Temple and Schur bounds for Ni₃Cu₂ as a strip of 3 edge-sharing triangles

Sites 1, 3, 5 are Ni²⁺ (s = 1); sites 2, 4 are Cu²⁺ (s = 1/2). H = Σ J Sᵢ·Sⱼ over 7 bonds (model values, cm⁻¹):
J = 60 on 3–4, 4–5
J = 40 on 1–2, 2–3, 2–4
J = −4 on 1–3, 3–5
Bound E(S), the lowest energy of total spin S, and find the ground state's spin.

Bounds are rounded outwards (lower ones down, upper ones up), and the squared elements w and the terms of Schur's sum are rounded up. Errors and differences come from the printed numbers.

With S(…) summing spins, H is H₀ = −4 S₃·S₅ + 60 S(3,5)·S₄ + 40 S(1,3,4,5)·S₂ plus V = −4 S₁·S₃ − 40 S₂·S₅. If S(3,5), S(3,4,5) and S(1,3,4,5) have spins a, b and c, H₀ has Kambe's levels ε = −32 a(a+1) + 30 b(b+1) − 20 c(c+1) + 20 S(S+1) − 29.5. Piece by piece,
  −4 S₁·S₃ ≥ −4×1×1 = −4
  −40 S₂·S₅ ≥ −40×(1/2)×1 = −20
So V ≥ −4 − 20 = −24.

By Weyl, a sector's nth level is at least its nth ε − 24; ρ is this bound for n = 2. Its first Kambe state has ⟨H⟩ = η ≥ E, where each bond of V adds J × projection factors × the dot product of the groups it joins. V's squared elements w to other states follow from 6j symbols, and only nonzero ones are listed. Temple gives E ≥ η − Σw/(ρ − η) if η < ρ. The Schur complement gives E ≥ L if L < ρ and Σ w/(ε − 24 − L) ≤ η − L.

S = 2, 8 multiplets: (a, b, c) = (2, 3/2, 5/2) at ε = −164, (2, 3/2, 3/2) at −64, (1, 3/2, 5/2) at −36, (1, 1/2, 3/2) at −26, …
  η = −164 − 4×(3/5)×(3/2) − 40×(9/25)×(−7/4) = −142.4, and ρ = −88.
  To (2, 3/2, 3/2) at −64: w = 40²×81/625 = 207.36
  To (1, 3/2, 5/2) at −36: w = (−10×4 − 7×40)²×1/2000 = 51.2
  To (1, 1/2, 3/2) at −26: w = 40²×1/4 = 400
  To (2, 5/2, 5/2) at −14: w = (−5×4 + 40)²×7/1250 = 2.24
  To (1, 3/2, 3/2) at 64: w = 40²×1/125 = 12.8
  To (2, 5/2, 3/2) at 86: w = 40²×1/2500 = 0.64
  Temple: E ≥ −142.4 − 674.24/54.4 ≥ −154.80.
  Schur: L = −150.37 works, as 207.36/62.37 + 51.2/90.37 + 400/100.37 + 2.24/112.37 + 12.8/190.37 + 0.64/212.37 ≤ 3.325 + 0.567 + 3.986 + 0.02 + 0.068 + 0.004 = 7.97 ≤ 7.97.

S = 1, 9 multiplets: (a, b, c) = (2, 3/2, 3/2) at ε = −144, (1, 1/2, 3/2) at −106, (2, 3/2, 1/2) at −84, (1, 1/2, 1/2) at −46, …
  η = −144 − 4×(3/5)×(−1) − 40×(11/25)×(−5/4) = −119.6, and ρ = −130.
  To (1, 1/2, 3/2) at −106: w = (−3×4 − 40)²×25/324 < 208.7
  To (2, 3/2, 1/2) at −84: w = 40²×1/5 = 320
  To (1, 1/2, 1/2) at −46: w = 40²×25/162 < 247
  To (1, 3/2, 3/2) at −16: w = (−12×4 + 11×40)²×1/6480 < 23.72
  To (2, 5/2, 3/2) at 6: w = (−3×4 + 40)²×1/100 = 7.84
  To (1, 3/2, 1/2) at 44: w = 40²×1/81 < 19.76
  Temple fails, as η ≥ ρ.
  Schur: L = −145.4 works, as 208.7/15.4 + 320/37.4 + 247/75.4 + 23.72/105.4 + 7.84/127.4 + 19.76/165.4 ≤ 13.552 + 8.557 + 3.276 + 0.226 + 0.062 + 0.12 = 25.793 ≤ 25.8.

S = 0, 4 multiplets: (a, b, c) = (2, 3/2, 1/2) at ε = −124, (1, 1/2, 1/2) at −86, (0, 1/2, 1/2) at −22, (1, 3/2, 1/2) at 4.
  η = −124 − 4×(3/5)×(−5/2) − 40×(−3/4) = −88, and ρ = −110.
  To (1, 1/2, 1/2) at −86: w = (−4 − 40)²×5/18 < 537.8
  To (1, 3/2, 1/2) at 4: w = (−2×4 + 40)²×5/144 < 35.56
  Temple fails, as η ≥ ρ.
  Schur: L = −124.77 works, as 537.8/14.77 + 35.56/104.77 ≤ 36.412 + 0.34 = 36.752 ≤ 36.77.

Diagonalization certifies −149.1405 ≤ E(2) ≤ −149.1404. Errors from that upper end, relative to η − E ≈ −142.4 + 149.1404 = 6.7404, with Schur and Ritz keeping the lowest Kambe states exactly:
  Weyl: ≥ −188 (577%)
  Temple: ≥ −154.80 (84%)
  1 state: ≥ −150.37 (18%), ≤ −142.4 (100%)
  2 states: ≥ −149.61 (7.0%), ≤ −145.33 (57%)
  3 states: ≥ −149.72 (8.6%), ≤ −145.66 (52%)
  5 states: ≥ −149.1487 (0.12%), ≤ −149.056 (1.3%)
  7 states: ≥ −149.1410 (<0.01%), ≤ −149.1336 (0.10%)
Schur's bound holds at every size, but need not rise with it.
Second-order perturbation theory, −142.4 − 207.36/100 − 51.2/128 − 400/138 − 2.24/150 − 12.8/228 − 0.64/250 ≈ −147.85, is too high by 19% of η − E.

For other spins Weyl gives E(3) ≥ −68 from (2, 3/2, 5/2), E(4) ≥ 102 from (2, 5/2, 7/2). So S = 2 is lowest, by between −145.4 + 149.1404 = 3.7404 and −119.6 + 149.1405 = 29.5405 cm⁻¹.